# Anderson's bound from overlapping clusters, with boundary terms: 2 electrons in 4 orbitals of B₃⁺ as a flat ring with equal angles and spacing 1.95 Å

B₃⁺, as a flat ring with equal angles and spacing 1.95 Å. It lies in the xz plane. We keep 2 electrons in 4 atom-centred combinations of RHF/cc-pVDZ orbitals, and freeze the other 12. They are 1 = py(B1), 2 = py(B2), 3 = py(B3), 4 = p(B2). Only the Coulomb integrals (pp|qq) and the larger exchange integrals (pq|pq) are kept, and the mean field of the others is included in h.

H = Σ h_pq E_pq + ½ Σ (pq|rs) (E_pq E_rs − δ_qr E_ps), where E_pq = a†_p↑ a_q↑ + a†_p↓ a_q↓. It is defined by these rounded integrals, in units of 5 millihartree, with h_pq = h_qp and (pq|rs) = (qp|rs) = (rs|pq). Any others are zero.
h11 = −151, h22 = −151, h33 = −151, h44 = −138, h12 = −12, h13 = −12, h23 = −12
(11|11) = 99, (11|22) = 48, (11|33) = 48, (11|44) = 49, (22|22) = 99, (22|33) = 48, (22|44) = 90, (33|33) = 99, (33|44) = 49, (44|44) = 103
(24|24) = 5

Proved bounds are rounded outwards, and the gaps between them come from the printed numbers. Means, estimates and other approximate numbers below are rounded one at a time, so a list of them can miss its exact total in the last digit, and one that shows as zero may just be small. The bounds and gains that are used to compare choices come from unrounded coefficients, so a proof with rounded ones can differ from them. Choices that are combined are tuned again together, so their gains do not simply add.

The aim is to bound the lowest energy E of 2 electrons from below. If H is a sum of terms H_c on small clusters, and each has the lowest level e_c, then every H_c − e_c is a sum of squares, and E ≥ Σ e_c. Let z1 = E_11 − 1 be the excess of electrons in orbital 1, S1 its spin, T12 = E_12 + E_21 a hop and P12 = (E_12² + E_21²)/2 a pair hop, and so on.

## A trial state

For an upper bound use a Gutzwiller state ψ. Start from the determinant with these molecular orbitals, given as unnormalized combinations of orbitals 1 to 4:
two electrons in (1, 1, 1, 0)
Expand it in occupations of the original orbitals, and multiply each term by g_p for every doubly occupied p, with g = (0.5, 0.5, 0.5, 1).
Summing exactly over its determinants gives ⟨z⟩ ≈ (−0.33, −0.33, −0.33, −1.00) and E ≤ −291.00.

## Making H short-ranged

Choose a few clusters so that every hop and exchange integral lies in one, preferring those whose couplings are strong and share an orbital: A = {1, 2, 3} and B = {1, 2, 4}. We allow at most four clusters of three orbitals, and stop sooner if an extra one would add little in that respect.
In terms of the z, H has the constant −261.5, the linear terms 43.5 z1 + 82 z2 + 43.5 z3 + 99 z4, and the repulsion ½ Σ J_pq z_p z_q, with J_pq = (pp|qq) − ½ (pq|pq) for p ≠ q and J_pp = (pp|pp). An exchange integral also contributes (pq|pq)(P_pq − 2 S_p·S_q). The repulsion reaches beyond the clusters, so split it into a part that fits inside them and a long-ranged part W(z) that is a sum of squares when the charges add up to zero. The more is kept inside, the less is lost with W. Tuned numerically for clusters that share each term equally, and rounded, the part inside is
32.5 z1² + 4.7 z2² + 30.6 z3² − 1.8 z4² − 12 z1 z2 + 12.4 z1 z3 + 6.4 z1 z4 − 14.8 z2 z3 + 4.9 z2 z4
Exact elimination shows that the rest, W, is nonnegative for charges that add up to zero. So W(z − m) ≥ 0 for m = (−0.4, −0.3, −0.3, −1), which is near ⟨z⟩ and has the same sum as z. Dropping that square leaves W(z) − W(z − m), which has at most a constant and terms that are linear in z. Since Σ z = −2, we can also take a tuned chemical potential μ = −85.8 from every linear term and put it in the constant, which matters because the number of electrons in a cluster is not fixed. Then
H ≥ −225.297 + 44.42 z1 + 15.48 z2 + 35.88 z3 + 21.68 z4 + 32.5 z1² + 4.7 z2² + 30.6 z3² − 1.8 z4² − 12 z1 z2 + 12.4 z1 z3 + 6.4 z1 z4 − 14.8 z2 z3 + 4.9 z2 z4 − 12 T12 − 12 T13 − 12 T23 − 10 S2·S4 + 5 P24

## Equal shares

Divide each term about equally among the clusters that contain it:
HA = 22.2 z1 + 7.7 z2 + 35.88 z3 + 16.3 z1² + 2.4 z2² + 30.6 z3² − 6 z1 z2 − 6 T12 + 12.4 z1 z3 − 12 T13 − 14.8 z2 z3 − 12 T23
HB = 22.22 z1 + 7.78 z2 + 21.68 z4 + 16.2 z1² + 2.3 z2² − 1.8 z4² − 6 z1 z2 − 6 T12 + 6.4 z1 z4 + 4.9 z2 z4 − 10 S2·S4 + 5 P24

| cluster | lowest level, rounded down, with its three best numbers of electrons |
| --- | --- |
| A | −24.88 with 0 (singlet); −37.72 with 1 (doublet); −37.78 with 2 (singlet) |
| B | −29.68 with 0 (singlet); −29.6 with 1 (doublet); −29.53 with 2 (singlet) |

So E ≥ −225.297 − 37.78 − 29.68 = −292.757.

## Where the clusters disagree

The bound can be low because we dropped a square, or because the separate ground states of the clusters fail to fit together into one state of all the electrons. To fit, they must at least agree about the orbitals that they share. We compare seven types of operator on those orbitals: charges, squared charges, products of charges, hops, spin couplings, pair hops and hops times charges, by which we mean (z_p + z_q) T_pq. Here are the means in those ground states, for up to three operators of each type, on which they differ most.

| operator | in each cluster | in ψ |
| --- | --- | --- |
| z1 | −0.23 in A, −1.00 in B | −0.33 |
| z2 | −0.41 in A, −1.00 in B | −0.33 |
| z1² | 0.43 in A, 1.00 in B | 0.41 |
| z2² | 0.47 in A, 1.00 in B | 0.41 |
| z1 z2 | −0.09 in A, 1.00 in B | −0.04 |
| T12 | 1.29 in A, 0.00 in B | 1.19 |
| S1·S2 | −0.20 in A, 0.00 in B | −0.22 |
| P12 | 0.11 in A, 0.00 in B | 0.07 |
| (z1 + z2) T12 | −0.56 in A, 0.00 in B | −0.59 |

Adding x times an operator to one cluster and taking it from another leaves the sum unchanged. To first order it raises the bound by x times the difference of the means, so it should be added where its mean is larger. But that holds only until another level of a cluster becomes its lowest, which can be almost at once, as tuning μ tends to leave two levels nearly tied. So the means are only a guide. Even operators that aren't in H can be moved.

Here is the bound when some types of operator may be moved in the best way, with μ and the split of the repulsion tuned again each time (computed, not proved). With exactly equal shares it is about −292.61, and all the types together would give about −291.09. To find which of them matter, add them one at a time, best first. Stop at four, or once all the rest would gain less than 1 millihartree or 8% of the remaining gap to the upper bound. Besides rounding, two things can make a proof fall short of these bounds: its tuning favours small coefficients, and leaves W a safety margin.

Alone: charges, −291.39; squared charges, −292.50; products of charges, −292.53; hops, −292.44; spin couplings, −292.51; pair hops, −292.43; hops times charges, −292.57. Take the charges.

Adding next: squared charges, −291.09; products of charges, −291.09; hops, −291.09; spin couplings, −291.20; pair hops, −291.09; hops times charges, −291.39. Take the squared charges.

## A second bound

Tuned again for that choice, and rounded, the part inside is
25.5 z1² + 14.4 z2² + 25.5 z3² + 14.6 z4² − 11 z1 z2 − 11 z2 z3 + 27.3 z2 z4
Exact elimination shows that the new W is also nonnegative for charges that add up to zero. With the same m, and μ = −87.2,
H ≥ −203.669 + 30.4 z1 + 46.64 z2 + 30.4 z3 + 60.04 z4 + 25.5 z1² + 14.4 z2² + 25.5 z3² + 14.6 z4² − 11 z1 z2 − 11 z2 z3 + 27.3 z2 z4 − 12 T12 − 12 T13 − 12 T23 − 10 S2·S4 + 5 P24

Letting the charges and squared charges move, and rounding, gives
HA = 24.7 z1 + 13.7 z2 + 30.4 z3 + 20.2 z1² + 9.4 z2² + 25.5 z3² − 5.5 z1 z2 − 6 T12 − 12 T13 − 11 z2 z3 − 12 T23
HB = 5.7 z1 + 32.94 z2 + 60.04 z4 + 5.3 z1² + 5 z2² + 14.6 z4² − 5.5 z1 z2 − 6 T12 + 27.3 z2 z4 − 10 S2·S4 + 5 P24

| cluster | lowest level, rounded down, with its three best numbers of electrons |
| --- | --- |
| A | −30.2 with 0 (singlet); −35.49 with 1 (doublet); −35.51 with 2 (singlet) |
| B | −51.98 with 0 (singlet); −51.97 with 1 (doublet); −51.96 with 2 (singlet) |

So E ≥ −203.669 − 35.51 − 51.98 = −291.159.

The lower bound is at most 0.16 below the upper bound. Evaluating each nonnegative part in ψ shows where that slack lies.

| part | slack |
| --- | --- |
| the dropped square W(z − m) | 0.03 |
| cluster A, above its lowest level | 0.08 |
| cluster B, above its lowest level | 0.05 |

## Result

So, rounding outwards, −291.16 ≤ E ≤ −291.00 is proved for this Hamiltonian. The window is 0.16 wide (about 0.80 millihartree). Diagonalizing in floating point gives E ≈ −291.09, which isn't part of the proof.

# The same method for 6 electrons in 5 orbitals of the molecule C=NCO

The molecule C₂H₅NO (SMILES C=NCO, with its heavy atoms numbered from the left). Bond lengths in Å: C1–N 1.25; C1–H6 1.09. We keep 6 electrons in 5 atom-centred combinations of RHF/6-31G* orbitals, and freeze the other 26. They are 1 = sp(C1→H6), 2 = s(H6), 3 = sp(N), 4 = p(C1), 5 = p(N). Only the Coulomb integrals (pp|qq) and the larger exchange integrals (pq|pq) are kept, and the mean field of the others is included in h.

H = Σ h_pq E_pq + ½ Σ (pq|rs) (E_pq E_rs − δ_qr E_ps), where E_pq = a†_p↑ a_q↑ + a†_p↓ a_q↓. It is defined by these rounded integrals, in units of 10 millihartree, with h_pq = h_qp and (pq|rs) = (qp|rs) = (rs|pq). Any others are zero.
h11 = −253, h22 = −192, h33 = −274, h44 = −235, h55 = −265, h12 = −42, h13 = 13, h23 = −5, h45 = −17
(11|11) = 82, (11|22) = 50, (11|33) = 31, (11|44) = 61, (11|55) = 34, (22|22) = 81, (22|33) = 22, (22|44) = 37, (22|55) = 24, (33|33) = 75, (33|44) = 32, (33|55) = 64, (44|44) = 60, (44|55) = 36, (55|55) = 73
(14|14) = 7, (35|35) = 7

The aim is to bound the lowest energy E of 6 electrons from below.

## A trial state

For an upper bound use a Gutzwiller state ψ. Start from the determinant with these molecular orbitals, given as unnormalized combinations of orbitals 1 to 5:
two electrons in each of (1, 1, 0, 0, 0), (−1, 2, 20, 0, 0) and (0, 0, 0, 9, 10)
Expand it in occupations of the original orbitals, and multiply each term by g_p for every doubly occupied p, with g = (0.9, 0.75, 0.75, 0.65, 0.65).
Summing exactly over its determinants gives ⟨z⟩ ≈ (0.09, −0.06, 0.97, −0.06, 0.06) and E ≤ −984.20.

## Making H short-ranged

Choose a few clusters so that every hop and exchange integral lies in one, preferring those whose couplings are strong and share an orbital: A = {1, 2, 3, 4} and B = {1, 3, 4, 5}. We allow at most three clusters of four orbitals, and stop sooner if an extra one would add little in that respect.
In terms of the z, H has the constant −835, the linear terms −39.5 z1 − 18.5 z2 − 91 z3 − 42.5 z4 − 74 z5, and the repulsion ½ Σ J_pq z_p z_q, with J_pq = (pp|qq) − ½ (pq|pq) for p ≠ q and J_pp = (pp|pp). An exchange integral also contributes (pq|pq)(P_pq − 2 S_p·S_q). The repulsion reaches beyond the clusters, so split it into a part that fits inside them and a long-ranged part W(z) that is a sum of squares when the charges add up to zero. Tuned numerically for clusters that share each term equally, and rounded, the part inside is
3 z1² + 18.1 z2² + 26.1 z3² + 4.9 z4² + 11 z5² − 10.3 z1 z2 − 9.5 z1 z3 + 10.6 z1 z4 − 6.8 z1 z5 − 2.1 z2 z3 + 6.8 z2 z4 − 3.4 z3 z4 + 26.8 z3 z5 − 14 z4 z5
Exact elimination shows that the rest, W, is nonnegative for charges that add up to zero. So W(z − m) ≥ 0 for m = (0.1, −0.1, 1, −0.1, 0.1), which is near ⟨z⟩ and has the same sum as z. Dropping that square leaves W(z) − W(z − m), which has at most a constant and terms that are linear in z. Since Σ z = 1, we can also take a tuned chemical potential μ = −3.7 from every linear term and put it in the constant, which matters because the number of electrons in a cluster is not fixed. Then
H ≥ −851.578 + 5.66 z1 + 10.23 z2 − 63.03 z3 − 1.75 z4 − 34.82 z5 + 3 z1² + 18.1 z2² + 26.1 z3² + 4.9 z4² + 11 z5² − 10.3 z1 z2 − 9.5 z1 z3 + 10.6 z1 z4 − 6.8 z1 z5 − 2.1 z2 z3 + 6.8 z2 z4 − 3.4 z3 z4 + 26.8 z3 z5 − 14 z4 z5 − 42 T12 + 13 T13 − 14 S1·S4 + 7 P14 − 5 T23 − 14 S3·S5 + 7 P35 − 17 T45

## Equal shares

Divide each term about equally among the clusters that contain it:
HA = 2.8 z1 + 10.23 z2 − 31.5 z3 − 0.9 z4 + 1.5 z1² + 18.1 z2² + 13.1 z3² + 2.5 z4² − 10.3 z1 z2 − 42 T12 − 4.8 z1 z3 + 6.5 T13 + 5.3 z1 z4 − 7 S1·S4 + 3.5 P14 − 2.1 z2 z3 − 5 T23 + 6.8 z2 z4 − 1.7 z3 z4
HB = 2.86 z1 − 31.53 z3 − 0.85 z4 − 34.82 z5 + 1.5 z1² + 13 z3² + 2.4 z4² + 11 z5² − 4.7 z1 z3 + 6.5 T13 + 5.3 z1 z4 − 7 S1·S4 + 3.5 P14 − 6.8 z1 z5 − 1.7 z3 z4 + 26.8 z3 z5 − 14 S3·S5 + 7 P35 − 14 z4 z5 − 17 T45

| cluster | lowest level, rounded down, with its three best numbers of electrons |
| --- | --- |
| A | −86.36 with 4 (singlet); −91.31 with 5 (doublet); −91.28 with 6 (singlet) |
| B | −45.09 with 4 (singlet); −45.03 with 5 (doublet); −44.98 with 6 (singlet) |

So E ≥ −851.578 − 91.31 − 45.09 = −987.978.

## Where the clusters disagree

The bound can be low because we dropped a square, or because the separate ground states of the clusters fail to fit together into one state of all the electrons. Here are the means in those ground states, for up to three operators of each type, on which they differ most.

| operator | in each cluster | in ψ |
| --- | --- | --- |
| z1 | 0.10 in A, −0.63 in B | 0.09 |
| z3 | 0.97 in A, 0.61 in B | 0.97 |
| z4 | 0.00 in A, −0.08 in B | −0.06 |
| z1² | 0.42 in A, 0.67 in B | 0.41 |
| z3² | 0.97 in A, 0.67 in B | 0.97 |
| z4² | 0.00 in A, 0.39 in B | 0.30 |
| z1 z3 | 0.08 in A, −0.64 in B | 0.07 |
| T13 | −0.34 in A, −1.41 in B | −0.34 |
| S1·S3 | −0.01 in A, −0.24 in B | −0.01 |
| P13 | 0.01 in A, 0.17 in B | 0.01 |
| (z1 + z3) T13 | −0.21 in A, 0.00 in B | −0.21 |
| z1 z4 | 0.00 in A, −0.07 in B | −0.01 |
| P14 | 0.00 in A, −0.07 in B | 0.00 |
| z3 z4 | 0.00 in A, 0.03 in B | −0.06 |
| S3·S4 | 0.00 in A, −0.03 in B | 0.00 |
| P34 | 0.00 in A, −0.07 in B | 0.00 |

Here is the bound when some types of operator may be moved in the best way, with μ and the split of the repulsion tuned again each time (computed, not proved). With exactly equal shares it is about −987.84, and all the types together would give about −984.73.

Alone: charges, −985.05; squared charges, −985.59; products of charges, −986.12; hops, −985.82; spin couplings, −986.39; pair hops, −987.29; hops times charges, −987.56. Take the charges.

Adding next: squared charges, −984.79; products of charges, −984.93; hops, −985.03; spin couplings, −984.98; pair hops, −984.99; hops times charges, −985.03. Take the squared charges.

## A second bound

Tuned again for that choice, and rounded, the part inside is
17.5 z1² + 26.7 z2² + 22.7 z3² + 6.7 z4² + 26.2 z5² + 12.8 z1 z2 − 7.2 z1 z3 + 10.8 z1 z4 + 0.3 z1 z5 − 6.5 z2 z3 − 6 z3 z4 + 35.5 z3 z5 + 2.5 z4 z5
Exact elimination shows that the new W is also nonnegative for charges that add up to zero. With the same m, and μ = −1,
H ≥ −850.472 − 0.62 z1 + 10.66 z2 − 60.73 z3 − 3.84 z4 − 48.32 z5 + 17.5 z1² + 26.7 z2² + 22.7 z3² + 6.7 z4² + 26.2 z5² + 12.8 z1 z2 − 7.2 z1 z3 + 10.8 z1 z4 + 0.3 z1 z5 − 6.5 z2 z3 − 6 z3 z4 + 35.5 z3 z5 + 2.5 z4 z5 − 42 T12 + 13 T13 − 14 S1·S4 + 7 P14 − 5 T23 − 14 S3·S5 + 7 P35 − 17 T45

Letting the charges and squared charges move, and rounding, gives
HA = −3 z1 + 10.66 z2 − 13.1 z3 + 2.3 z4 + 17.4 z1² + 26.7 z2² + 11.3 z3² + 0.1 z4² + 12.8 z1 z2 − 42 T12 − 3.6 z1 z3 + 6.5 T13 + 5.4 z1 z4 − 7 S1·S4 + 3.5 P14 − 6.5 z2 z3 − 5 T23 − 3 z3 z4
HB = 2.38 z1 − 47.63 z3 − 6.14 z4 − 48.32 z5 + 0.1 z1² + 11.4 z3² + 6.6 z4² + 26.2 z5² − 3.6 z1 z3 + 6.5 T13 + 5.4 z1 z4 − 7 S1·S4 + 3.5 P14 + 0.3 z1 z5 − 3 z3 z4 + 35.5 z3 z5 − 14 S3·S5 + 7 P35 + 2.5 z4 z5 − 17 T45

| cluster | lowest level, rounded down, with its three best numbers of electrons |
| --- | --- |
| A | −74.43 with 4 (singlet); −74.44 with 5 (doublet); −74.44 with 6 (singlet) |
| B | −60.06 with 4 (singlet); −60.07 with 5 (doublet); −60.02 with 6 (singlet) |

So E ≥ −850.472 − 74.44 − 60.07 = −984.982.

The lower bound is at most 0.79 below the upper bound.

| part | slack |
| --- | --- |
| the dropped square W(z − m) | 0.07 |
| cluster A, above its lowest level | 0.15 |
| cluster B, above its lowest level | 0.55 |
| rounding of the total and of the rows above | 0.02 |

## Result

So, rounding outwards, −984.99 ≤ E ≤ −984.20 is proved for this Hamiltonian. The window is 0.79 wide (about 7.9 millihartree). Diagonalizing in floating point gives E ≈ −984.73, which isn't part of the proof.

# The same method for 5 electrons in 6 orbitals of the radical cation of triacetylene

C₆H₂⁺, the radical cation of triacetylene (SMILES C#CC#CC#C, with its heavy atoms numbered from the left). Bond lengths in Å: C1–C2, C5–C6 1.23; C2–C3, C4–C5 1.33; C3–C4 1.24. We keep 5 electrons in 6 atom-centred combinations of ROHF/6-31G orbitals of the doublet, and freeze the other 32. They are 1 = p(C1), 2 = p(C2), 3 = p(C3), 4 = p(C4), 5 = p(C5), 6 = p(C6). Only the Coulomb integrals (pp|qq) are kept, and the mean field of the others is included in h. Off-diagonal elements of h that are smaller than 30 millihartree are dropped.

H = Σ h_pq E_pq + ½ Σ (pq|rs) (E_pq E_rs − δ_qr E_ps), where E_pq = a†_p↑ a_q↑ + a†_p↓ a_q↓. It is defined by these rounded integrals, in units of 10 millihartree, with h_pq = h_qp and (pq|rs) = (qp|rs) = (rs|pq). Any others are zero.
h11 = −122, h22 = −149, h33 = −158, h44 = −158, h55 = −149, h66 = −122, h12 = −18, h13 = 3, h23 = −16, h24 = 4, h34 = −19, h35 = 4, h45 = −16, h46 = 3, h56 = −18
(11|11) = 64, (11|22) = 35, (11|33) = 20, (11|44) = 14, (11|55) = 10, (11|66) = 8, (22|22) = 66, (22|33) = 34, (22|44) = 20, (22|55) = 13, (22|66) = 10, (33|33) = 66, (33|44) = 36, (33|55) = 20, (33|66) = 14, (44|44) = 66, (44|55) = 34, (44|66) = 20, (55|55) = 66, (55|66) = 35, (66|66) = 64

The aim is to bound the lowest energy E of 5 electrons from below.

## A trial state

For an upper bound use a Gutzwiller state ψ. Start from the determinant with these molecular orbitals, given as unnormalized combinations of orbitals 1 to 6:
two electrons in each of (43, 50, 36, 13, −4, −6) and (−6, −4, 13, 36, 50, 43)
one up electron in (−21, −10, 25, 25, −10, −21)
Expand it in occupations of the original orbitals, and multiply each term by g_p for every doubly occupied p, with g = (0.5, 0.9, 0.75, 0.75, 0.9, 0.5).
Summing exactly over its determinants gives ⟨z⟩ ≈ (−0.29, 0.02, −0.23, −0.23, 0.02, −0.29) and E ≤ −586.70.

## Making H short-ranged

Choose a few clusters so that every hop and exchange integral lies in one, preferring those whose couplings are strong and share an orbital: A = {1, 2, 3, 4}, B = {2, 3, 4, 5} and C = {3, 4, 5, 6}. We allow at most three clusters of four orbitals, and stop sooner if an extra one would add little in that respect.
In terms of the z, H has the constant −535, the linear terms −3 z1 − 4 z2 − z3 − z4 − 4 z5 − 3 z6, and the repulsion ½ Σ J_pq z_p z_q, with J_pq = (pp|qq). The repulsion reaches beyond the clusters, so split it into a part that fits inside them and a long-ranged part W(z) that is a sum of squares when the charges add up to zero. Tuned numerically for clusters that share each term equally, and rounded, the part inside is
14.7 z1² + 9.3 z2² + 27.5 z3² + 27.6 z4² + 9.3 z5² + 14.6 z6² − 5.8 z1 z2 + 3.8 z1 z4 + 9.1 z2 z3 + 6.4 z2 z4 + 1.3 z2 z5 + 28.8 z3 z4 + 6.4 z3 z5 + 3.8 z3 z6 + 9.1 z4 z5 − 5.8 z5 z6
Exact elimination shows that the rest, W, is nonnegative for charges that add up to zero. So W(z − m) ≥ 0 for m = (−0.3, 0, −0.2, −0.2, 0, −0.3), which is near ⟨z⟩ and has the same sum as z. Dropping that square leaves W(z) − W(z − m), which has at most a constant and terms that are linear in z. Since Σ z = −1, we can also take a tuned chemical potential μ = −44.3 from every linear term and put it in the constant, which matters because the number of electrons in a cluster is not fixed. Then
H ≥ −498.891 + 22.48 z1 + 17.36 z2 + 30.6 z3 + 30.64 z4 + 17.36 z5 + 22.42 z6 + 14.7 z1² + 9.3 z2² + 27.5 z3² + 27.6 z4² + 9.3 z5² + 14.6 z6² − 5.8 z1 z2 + 3.8 z1 z4 + 9.1 z2 z3 + 6.4 z2 z4 + 1.3 z2 z5 + 28.8 z3 z4 + 6.4 z3 z5 + 3.8 z3 z6 + 9.1 z4 z5 − 5.8 z5 z6 − 18 T12 + 3 T13 − 16 T23 + 4 T24 − 19 T34 + 4 T35 − 16 T45 + 3 T46 − 18 T56

## Equal shares

Divide each term about equally among the clusters that contain it:
HA = 22.48 z1 + 8.7 z2 + 10.2 z3 + 10.2 z4 + 14.7 z1² + 4.7 z2² + 9.2 z3² + 9.2 z4² − 5.8 z1 z2 − 18 T12 + 3 T13 + 3.8 z1 z4 + 4.5 z2 z3 − 8 T23 + 3.2 z2 z4 + 2 T24 + 9.6 z3 z4 − 6.3 T34
HB = 8.66 z2 + 10.2 z3 + 10.2 z4 + 8.7 z5 + 4.6 z2² + 9.2 z3² + 9.2 z4² + 4.7 z5² + 4.6 z2 z3 − 8 T23 + 3.2 z2 z4 + 2 T24 + 1.3 z2 z5 + 9.6 z3 z4 − 6.3 T34 + 3.2 z3 z5 + 2 T35 + 4.5 z4 z5 − 8 T45
HC = 10.2 z3 + 10.24 z4 + 8.66 z5 + 22.42 z6 + 9.1 z3² + 9.2 z4² + 4.6 z5² + 14.6 z6² + 9.6 z3 z4 − 6.4 T34 + 3.2 z3 z5 + 2 T35 + 3.8 z3 z6 + 4.6 z4 z5 − 8 T45 + 3 T46 − 5.8 z5 z6 − 18 T56

| cluster | lowest level, rounded down, with its three best numbers of electrons |
| --- | --- |
| A | −31.79 with 2 (singlet); −38.65 with 3 (doublet); −38.65 with 4 (singlet) |
| B | −21.92 with 2 (singlet); −26.33 with 3 (doublet); −26.37 with 4 (singlet) |
| C | −32.04 with 2 (singlet); −38.89 with 3 (doublet); −38.95 with 4 (singlet) |

So E ≥ −498.891 − 38.65 − 26.37 − 38.95 = −602.861.

## Where the clusters disagree

The bound can be low because we dropped a square, or because the separate ground states of the clusters fail to fit together into one state of all the electrons. Here are the means in those ground states, for up to three operators of each type, on which they differ most.

| operator | in each cluster | in ψ |
| --- | --- | --- |
| z3 | −0.33 in A, 0.00 in B, 0.01 in C | −0.23 |
| z4 | −0.35 in A, 0.00 in B, 0.01 in C | −0.23 |
| z5 | 0.00 in B, 0.19 in C | 0.02 |
| z2² | 0.44 in A, 0.37 in B | 0.40 |
| z3² | 0.47 in A, 0.39 in B, 0.35 in C | 0.43 |
| z5² | 0.37 in B, 0.41 in C | 0.40 |
| z2 z3 | −0.18 in A, −0.33 in B | −0.13 |
| T23 | 1.09 in A, 1.80 in B | 1.01 |
| S2·S3 | −0.12 in A, −0.41 in B | −0.11 |
| P23 | 0.10 in A, 0.32 in B | 0.10 |
| (z2 + z3) T23 | −0.19 in A, 0.00 in B | −0.14 |
| z3 z4 | −0.07 in A, −0.08 in B, −0.31 in C | −0.11 |
| T34 | 1.01 in A, 0.71 in B, 1.79 in C | 1.14 |
| S3·S4 | −0.06 in A, −0.06 in B, −0.43 in C | −0.13 |
| P34 | 0.05 in A, 0.06 in B, 0.31 in C | 0.10 |
| (z3 + z4) T34 | −0.66 in A, −0.02 in B, 0.02 in C | −0.43 |
| z4 z5 | −0.32 in B, −0.07 in C | −0.13 |
| T45 | 1.80 in B, 0.67 in C | 1.01 |
| S4·S5 | −0.42 in B, −0.06 in C | −0.11 |
| P45 | 0.32 in B, 0.05 in C | 0.10 |
| (z4 + z5) T45 | 0.00 in B, 0.07 in C | −0.14 |

Here is the bound when some types of operator may be moved in the best way, with μ and the split of the repulsion tuned again each time (computed, not proved). With exactly equal shares it is about −602.68, and all the types together would give about −590.30.

Alone: charges, −600.29; squared charges, −602.59; products of charges, −601.81; hops, −599.48; spin couplings, −600.85; pair hops, −601.69; hops times charges, −601.14. Take the hops.

Adding next: charges, −596.25; squared charges, −599.31; products of charges, −599.41; spin couplings, −599.36; pair hops, −599.34; hops times charges, −597.55. Take the charges.

Adding next: squared charges, −591.13; products of charges, −596.02; spin couplings, −595.49; pair hops, −595.93; hops times charges, −595.82. Take the squared charges.

Adding next: products of charges, −590.67; spin couplings, −591.10; pair hops, −590.84; hops times charges, −591.13. Take the products of charges.

## A second bound

Tuned again for that choice, and rounded, the part inside is
28 z1² + 27 z2² + 15.8 z3² + 15.8 z4² + 27 z5² + 28 z6² + 25 z1 z2 − 1.1 z1 z3 − 7.1 z1 z4 + 10.9 z2 z3 − 3.1 z2 z4 + z2 z5 + 1.7 z3 z4 − 3.1 z3 z5 − 7.1 z3 z6 + 10.9 z4 z5 − 1.1 z4 z6 + 25 z5 z6
Exact elimination shows that the new W is also nonnegative for charges that add up to zero. With the same m, and μ = −45.2,
H ≥ −499.052 + 28.96 z1 + 25.96 z2 + 17.8 z3 + 17.8 z4 + 25.96 z5 + 28.96 z6 + 28 z1² + 27 z2² + 15.8 z3² + 15.8 z4² + 27 z5² + 28 z6² + 25 z1 z2 − 1.1 z1 z3 − 7.1 z1 z4 + 10.9 z2 z3 − 3.1 z2 z4 + z2 z5 + 1.7 z3 z4 − 3.1 z3 z5 − 7.1 z3 z6 + 10.9 z4 z5 − 1.1 z4 z6 + 25 z5 z6 − 18 T12 + 3 T13 − 16 T23 + 4 T24 − 19 T34 + 4 T35 − 16 T45 + 3 T46 − 18 T56

Letting the hops, charges, squared charges and products of charges move, and rounding, gives
HA = 28.96 z1 + 24.4 z2 + 9.8 z3 + 2.4 z4 + 28 z1² + 26 z2² + 11.3 z3² + z4² + 25 z1 z2 − 18 T12 − 1.1 z1 z3 + 3 T13 − 7.1 z1 z4 + 8.1 z2 z3 − 14.5 T23 − 4.6 z2 z4 + 2.5 T24 − 0.3 z3 z4 − 7.3 T34
HB = 1.56 z2 + 5.7 z3 + 5.7 z4 + 1.6 z5 + z2² + 3.4 z3² + 3.4 z4² + z5² + 2.8 z2 z3 − 1.5 T23 + 1.5 z2 z4 + 1.5 T24 + z2 z5 + 2.4 z3 z4 − 4.5 T34 + 1.5 z3 z5 + 1.5 T35 + 2.8 z4 z5 − 1.5 T45
HC = 2.3 z3 + 9.7 z4 + 24.36 z5 + 28.96 z6 + 1.1 z3² + 11.4 z4² + 26 z5² + 28 z6² − 0.4 z3 z4 − 7.2 T34 − 4.6 z3 z5 + 2.5 T35 − 7.1 z3 z6 + 8.1 z4 z5 − 14.5 T45 − 1.1 z4 z6 + 3 T46 + 25 z5 z6 − 18 T56

| cluster | lowest level, rounded down, with its three best numbers of electrons |
| --- | --- |
| A | −41.64 with 2 (singlet); −41.62 with 3 (doublet); −41.6 with 4 (singlet) |
| B | −7.27 with 2 (singlet); −8.75 with 3 (doublet); −8.75 with 4 (singlet) |
| C | −41.37 with 2 (singlet); −41.36 with 3 (doublet); −41.34 with 4 (singlet) |

So E ≥ −499.052 − 41.64 − 8.75 − 41.37 = −590.812.

The lower bound is at most 4.12 below the upper bound.

| part | slack |
| --- | --- |
| the dropped square W(z − m) | 0.06 |
| cluster A, above its lowest level | 1.56 |
| cluster B, above its lowest level | 0.95 |
| cluster C, above its lowest level | 1.54 |
| rounding of the total and of the rows above | 0.01 |

## Result

So, rounding outwards, −590.82 ≤ E ≤ −586.70 is proved for this Hamiltonian. The window is 4.12 wide (about 41 millihartree). Diagonalizing in floating point gives E ≈ −587.69, which isn't part of the proof.